The vorticity at which a superconducting ring nucleates in a non-uniform field

The linearized Ginzburg–Landau operator H = (−i∇ − A)² acts on the continuum ring 2/3 < r < 1, with ψ = 0 at r = 2/3 and ∂ψ/∂r = −½ψ at r = 1. The field is B = 14 + 12r², in the hole too, plus a line of 0.25 flux quanta at the centre, so A_φ = 0.25/r + 7r + 3r³. Which angular factor e^(imφ) has the lowest level E, and what is E?

Bounds are rounded outwards (lower ones down, upper ones up). Gaps come from the printed numbers.

The enclosed flux is Φ = 0.25 + 7r² + 3r⁴ quanta, and sector m has the potential (m − Φ)²/r². Since 427/108 ≤ Φ ≤ 10.25, any m < 3 or m > 11 has a higher potential everywhere than the nearer of those two, and can't be lowest. Put r = 2/3 + (1/3)x and call the radial function f(x). For f > 0 obeying the boundary conditions, a sector's lowest level lies within the range of Hf/f (Barta). When its numerator and denominator are expanded in x^j(1 − x)^(n − j), with n the larger degree, Hf/f is a weighted mean of the ratios of their coefficients. Numerical solutions suggest separating the sectors at 25.

m = 8: Hf = [−(46656 + 46656x + 11664x²)f″ − (23328 + 11664x)f′ + (190969 − 405536x + 57976x² + 139072x³ + 58600x⁴ + 15232x⁵ + 2464x⁶ + 256x⁷ + 16x⁸)f]/(5184 + 5184x + 1296x²), with f′(1) = −(1/6)f(1).
  f = x(32 − 8x + 11x² − 39x³ + 28x⁴ − 6x⁵), f′ = 32 − 16x + 33x² − 156x³ + 140x⁴ − 36x⁵,
  Hf/f = (3778208 + 3854232x + 5392259x² − 21639055x³ + 23636484x⁴ − 10694046x⁵ − 765672x⁶ + 1416792x⁷ + 237888x⁸ − 18512x⁹ − 32208x¹⁰ − 8240x¹¹ − 1088x¹² − 96x¹³)/(165888 + 124416x + 57024x² − 155520x³ − 42768x⁴ + 63504x⁵ + 5184x⁶ − 7776x⁷).
The ratios are 3778208/165888 ≈ 22.78, 52970936/2280960 ≈ 23.22, 346343267/14489280 ≈ 23.90, 1372622594/56127168 ≈ 24.46, 3653169939/147519792 ≈ 24.76, 6888398106/277172928 ≈ 24.85, 9483310926/382330368 ≈ 24.80, 9673825860/391524192 ≈ 24.71, 7325277174/297419040 ≈ 24.63, 4069745532/165475872 ≈ 24.59, 1611942687/65551680 ≈ 24.59, 430712154/17519328 ≈ 24.58, 69610023/2834352 ≈ 24.56, 5156946/209952 ≈ 24.56, all below 25.

m = 3: Hf = [−(46656 + 46656x + 11664x²)f″ − (23328 + 11664x)f′ + (10609 + 95584x + 252376x² + 173632x³ + 62920x⁴ + 15232x⁵ + 2464x⁶ + 256x⁷ + 16x⁸)f]/(5184 + 5184x + 1296x²).
  f = x(12 − 3x − 5x² + 2x³), f′ = 12 − 6x − 15x² + 8x³,
  Hf/f = (1806924 + 1885005x + 1907227x² + 496506x³ − 836568x⁴ − 369384x⁵ + 16536x⁶ + 45360x⁷ + 17568x⁸ + 3600x⁹ + 432x¹⁰ + 32x¹¹)/(62208 + 46656x − 25920x² − 19440x³ + 3888x⁴ + 2592x⁵).
The ratios are 1806924/62208 ≈ 29.05, 21761169/730944 ≈ 29.77, 120138097/3862080 ≈ 31.11, 400629234/12111120 ≈ 33.08, 894281172/25042608 ≈ 35.71, 1398533814/35846064 ≈ 39.01, 1558167390/36240048 ≈ 43.00, 1232509392/25874640 ≈ 47.63, 676051272/12785040 ≈ 52.88, 244153521/4164048 ≈ 58.63, 52115481/804816 ≈ 64.75, 4973238/69984 ≈ 71.06, all above 25.

m = 4: Hf = [−(46656 + 46656x + 11664x²)f″ − (23328 + 11664x)f′ + (25 − 4640x + 213496x² + 166720x³ + 62056x⁴ + 15232x⁵ + 2464x⁶ + 256x⁷ + 16x⁸)f]/(5184 + 5184x + 1296x²).
  f = x(12 − 3x − 5x² + 2x³), f′ = 12 − 6x − 15x² + 8x³,
  Hf/f = (1679916 + 714069x + 1794259x² + 1010154x³ − 832248x⁴ − 409992x⁵ + 7032x⁶ + 43632x⁷ + 17568x⁸ + 3600x⁹ + 432x¹⁰ + 32x¹¹)/(62208 + 46656x − 25920x² − 19440x³ + 3888x⁴ + 2592x⁵).
The ratios are 1679916/62208 ≈ 27.00, 19193145/730944 ≈ 26.26, 101330329/3862080 ≈ 26.24, 326477730/12111120 ≈ 26.96, 711902868/25042608 ≈ 28.43, 1098842022/35846064 ≈ 30.65, 1218781710/36240048 ≈ 33.63, 965914416/25874640 ≈ 37.33, 533094696/12785040 ≈ 41.70, 194167449/4164048 ≈ 46.63, 41833665/804816 ≈ 51.98, 4028454/69984 ≈ 57.56, all above 25.

m = 5: Hf = [−(46656 + 46656x + 11664x²)f″ − (23328 + 11664x)f′ + (12769 − 104864x + 174616x² + 159808x³ + 61192x⁴ + 15232x⁵ + 2464x⁶ + 256x⁷ + 16x⁸)f]/(5184 + 5184x + 1296x²).
  f = x(28 − 7x − 20x² + 11x³), f′ = 28 − 14x − 60x² + 44x³,
  Hf/f = (6609436 − 1859175x + 282412x² + 3437187x³ − 4051104x⁴ − 1277232x⁵ + 496416x⁶ + 358392x⁷ + 116928x⁸ + 21872x⁹ + 2496x¹⁰ + 176x¹¹)/(145152 + 108864x − 103680x² − 55728x³ + 31104x⁴ + 14256x⁵).
The ratios are 6609436/145152 ≈ 45.53, 70844621/1705536 ≈ 41.54, 345209642/8968320 ≈ 38.49, 1012872960/27860112 ≈ 36.36, 1991626104/56816640 ≈ 35.05, 2753461566/79884144 ≈ 34.47, 2720873556/79048224 ≈ 34.42, 1908767484/55099440 ≈ 34.64, 922842396/26557632 ≈ 34.75, 289519677/8456400 ≈ 34.24, 52442802/1609632 ≈ 32.58, 4137804/139968 ≈ 29.56, all above 25.

m = 6: Hf = [−(46656 + 46656x + 11664x²)f″ − (23328 + 11664x)f′ + (48841 − 205088x + 135736x² + 152896x³ + 60328x⁴ + 15232x⁵ + 2464x⁶ + 256x⁷ + 16x⁸)f]/(5184 + 5184x + 1296x²).
  f = x(64 − 16x − 19x² − 24x³ + 34x⁴ − 9x⁵), f′ = 64 − 32x − 57x² − 96x³ + 170x⁴ − 54x⁵,
  Hf/f = (9937600 + 6924816x − 3014587x² − 8277688x³ + 9360810x⁴ − 9786513x⁵ + 1559064x⁶ + 2216520x⁷ + 259632x⁸ − 89320x⁹ − 59760x¹⁰ − 13856x¹¹ − 1760x¹² − 144x¹³)/(331776 + 248832x − 98496x² − 243648x³ + 27216x⁴ + 98496x⁵ − 2592x⁶ − 11664x⁷).
The ratios are 9937600/331776 ≈ 29.95, 136113616/4561920 ≈ 29.84, 855216005/28766016 ≈ 29.73, 3257753311/109983744 ≈ 29.62, 8389625165/284136336 ≈ 29.53, 15422033082/523294992 ≈ 29.47, 20809495722/706426272 ≈ 29.46, 20845813554/707591376 ≈ 29.46, 15473145330/525986784 ≈ 29.42, 8383469760/286780176 ≈ 29.23, 3214223937/111619296 ≈ 28.80, 824694615/29428272 ≈ 28.02, 127249137/4723920 ≈ 26.94, 9014814/349920 ≈ 25.76, all above 25.

m = 7: Hf = [−(46656 + 46656x + 11664x²)f″ − (23328 + 11664x)f′ + (108241 − 305312x + 96856x² + 145984x³ + 59464x⁴ + 15232x⁵ + 2464x⁶ + 256x⁷ + 16x⁸)f]/(5184 + 5184x + 1296x²).
  f = x(128 − 32x − 96x³ + 87x⁴ − 21x⁵), f′ = 128 − 64x − 384x³ + 435x⁴ − 126x⁵,
  Hf/f = (16840832 + 12697056x + 3691776x² − 38824512x³ + 48630231x⁴ − 29268549x⁵ + 651528x⁶ + 4912008x⁷ + 639288x⁸ − 160616x⁹ − 130080x¹⁰ − 31008x¹¹ − 3984x¹² − 336x¹³)/(663552 + 497664x − 539136x³ − 46656x⁴ + 217728x⁵ + 3888x⁶ − 27216x⁷).
The ratios are 16840832/663552 ≈ 25.38, 231627872/9123840 ≈ 25.39, 1469641344/57729024 ≈ 25.46, 5656268672/222082560 ≈ 25.47, 14697979991/578487744 ≈ 25.41, 27229637034/1075871808 ≈ 25.31, 37031472156/1468174896 ≈ 25.22, 37458293184/1487455488 ≈ 25.18, 28184206410/1118511504 ≈ 25.20, 15569506260/616654944 ≈ 25.25, 6132596508/242431056 ≈ 25.30, 1631074320/64431936 ≈ 25.31, 263314071/10392624 ≈ 25.34, 19643634/769824 ≈ 25.52, all above 25.

m = 9: Hf = [−(46656 + 46656x + 11664x²)f″ − (23328 + 11664x)f′ + (297025 − 505760x + 19096x² + 132160x³ + 57736x⁴ + 15232x⁵ + 2464x⁶ + 256x⁷ + 16x⁸)f]/(5184 + 5184x + 1296x²).
  f = x(68 − 17x + 44x² − 100x³ + 55x⁴ − 8x⁵), f′ = 68 − 34x + 132x² − 400x³ + 275x⁴ − 48x⁵,
  Hf/f = (9466820 + 1942767x + 32343404x² − 71170652x³ + 65711111x⁴ − 22874064x⁵ − 5670648x⁶ + 1988160x⁷ + 700152x⁸ + 140464x⁹ − 11232x¹⁰ − 7232x¹¹ − 1168x¹² − 128x¹³)/(352512 + 264384x + 228096x² − 312336x³ − 176256x⁴ + 114048x⁵ + 29808x⁶ − 10368x⁷).
The ratios are 9466820/352512 ≈ 26.86, 125011427/4847040 ≈ 25.79, 794068568/30896640 ≈ 25.70, 3120339934/120464496 ≈ 25.90, 8329076851/319456224 ≈ 26.07, 15847975260/606661488 ≈ 26.12, 22093516500/846691056 ≈ 26.09, 22878548712/877577328 ≈ 26.07, 17622315054/674488944 ≈ 26.13, 9971338815/379260144 ≈ 26.29, 4018731084/151555536 ≈ 26.52, 1086510834/40754016 ≈ 26.66, 175107987/6613488 ≈ 26.48, 12557754/489888 ≈ 25.63, all above 25.

m = 10: Hf = [−(46656 + 46656x + 11664x²)f″ − (23328 + 11664x)f′ + (426409 − 605984x − 19784x² + 125248x³ + 56872x⁴ + 15232x⁵ + 2464x⁶ + 256x⁷ + 16x⁸)f]/(5184 + 5184x + 1296x²).
  f = x(36 − 9x + 34x² − 61x³ + 24x⁴), f′ = 36 − 18x + 102x² − 244x³ + 120x⁴,
  Hf/f = (6672708 − 2978289x + 33119698x² − 55737597x³ + 40447944x⁴ − 9041856x⁵ − 6229680x⁶ + 41688x⁷ + 517824x⁸ + 223824x⁹ + 44064x¹⁰ + 5168x¹¹ + 384x¹²)/(186624 + 139968x + 176256x² − 151632x³ − 147744x⁴ + 45360x⁵ + 31104x⁶).
The ratios are 6672708/186624 ≈ 35.75, 77094207/2379456 ≈ 32.40, 440757247/14033088 ≈ 31.41, 1579649248/50366448 ≈ 31.36, 3840768756/121892688 ≈ 31.51, 6584301330/208551024 ≈ 31.57, 8125810866/257594256 ≈ 31.55, 7269911388/230647824 ≈ 31.52, 4674526632/148188528 ≈ 31.54, 2095721991/66501648 ≈ 31.51, 613883367/19770480 ≈ 31.05, 102826908/3499200 ≈ 29.39, 7085880/279936 ≈ 25.31, all above 25.

m = 11: Hf = [−(46656 + 46656x + 11664x²)f″ − (23328 + 11664x)f′ + (579121 − 706208x − 58664x² + 118336x³ + 56008x⁴ + 15232x⁵ + 2464x⁶ + 256x⁷ + 16x⁸)f]/(5184 + 5184x + 1296x²).
  f = x(76 − 19x − 15x²), f′ = 76 − 38x − 45x²,
  Hf/f = (49985164 − 58539843x + 1847313x² + 20701272x³ + 2888184x⁴ − 1681560x⁵ − 942264x⁶ − 255840x⁷ − 40608x⁸ − 4144x⁹ − 240x¹⁰)/(393984 + 295488x − 77760x² − 102384x³ − 19440x⁴).
The ratios are 49985164/393984 ≈ 126.87, 441311797/4235328 ≈ 104.20, 1724321106/20310912 ≈ 84.90, 3926265108/57191184 ≈ 68.65, 5779059480/104644224 ≈ 55.23, 5774064894/129894192 ≈ 44.45, 4008693348/110649888 ≈ 36.23, 1945790100/63772272 ≈ 30.51, 648394956/23747904 ≈ 27.30, 136979829/5143824 ≈ 26.63, 13957434/489888 ≈ 28.49, all above 25.

So the ground state has m = 8. Polynomials fitted to flatten Hf/f about the numerical energies, checked exactly, for it and for m = 7, which lies about 0.716 higher:
degree | E ≥ | E ≤ | m = 7 level ≥ | ≤ | E's gap/splitting | seconds
3 | 20 | 52 | 18 | 39 | 45 | 0.01
4 | 16 | 42 | 19 | 38 | 36 | 0.02
6 | 24.54 | 24.66 | 25.280 | 25.352 | 0.17 | 0.02
8 | 24.577 | 24.626 | 25.303 | 25.332 | 0.068 | 0.02
11 | 24.60135 | 24.60155 | 25.317261 | 25.317326 | 2.8e-4 | 0.03
15 | 24.60145087 | 24.60145102 | 25.317293007 | 25.317293061 | 2.1e-7 | 0.06

The candidate sectors' lowest levels are about 52.364 (m = 3), 41.898 (m = 4), 33.925 (m = 5), 28.412 (m = 6), 25.317 (m = 7), 24.601 (m = 8), 26.223 (m = 9), 30.142 (m = 10) and 36.320 (m = 11).

The lowest sector as B is scaled, with the flux line fixed:
factor | m | lower | upper
0.3 | 3 | 22.4362 | 22.4363
0.55 | 4 | 22.8954 | 22.8955
0.85 | 7 | 23.9579 | 23.9580
1 | 8 | 24.6014 | 24.6015
1.1 | 9 | 25.3255 | 25.3256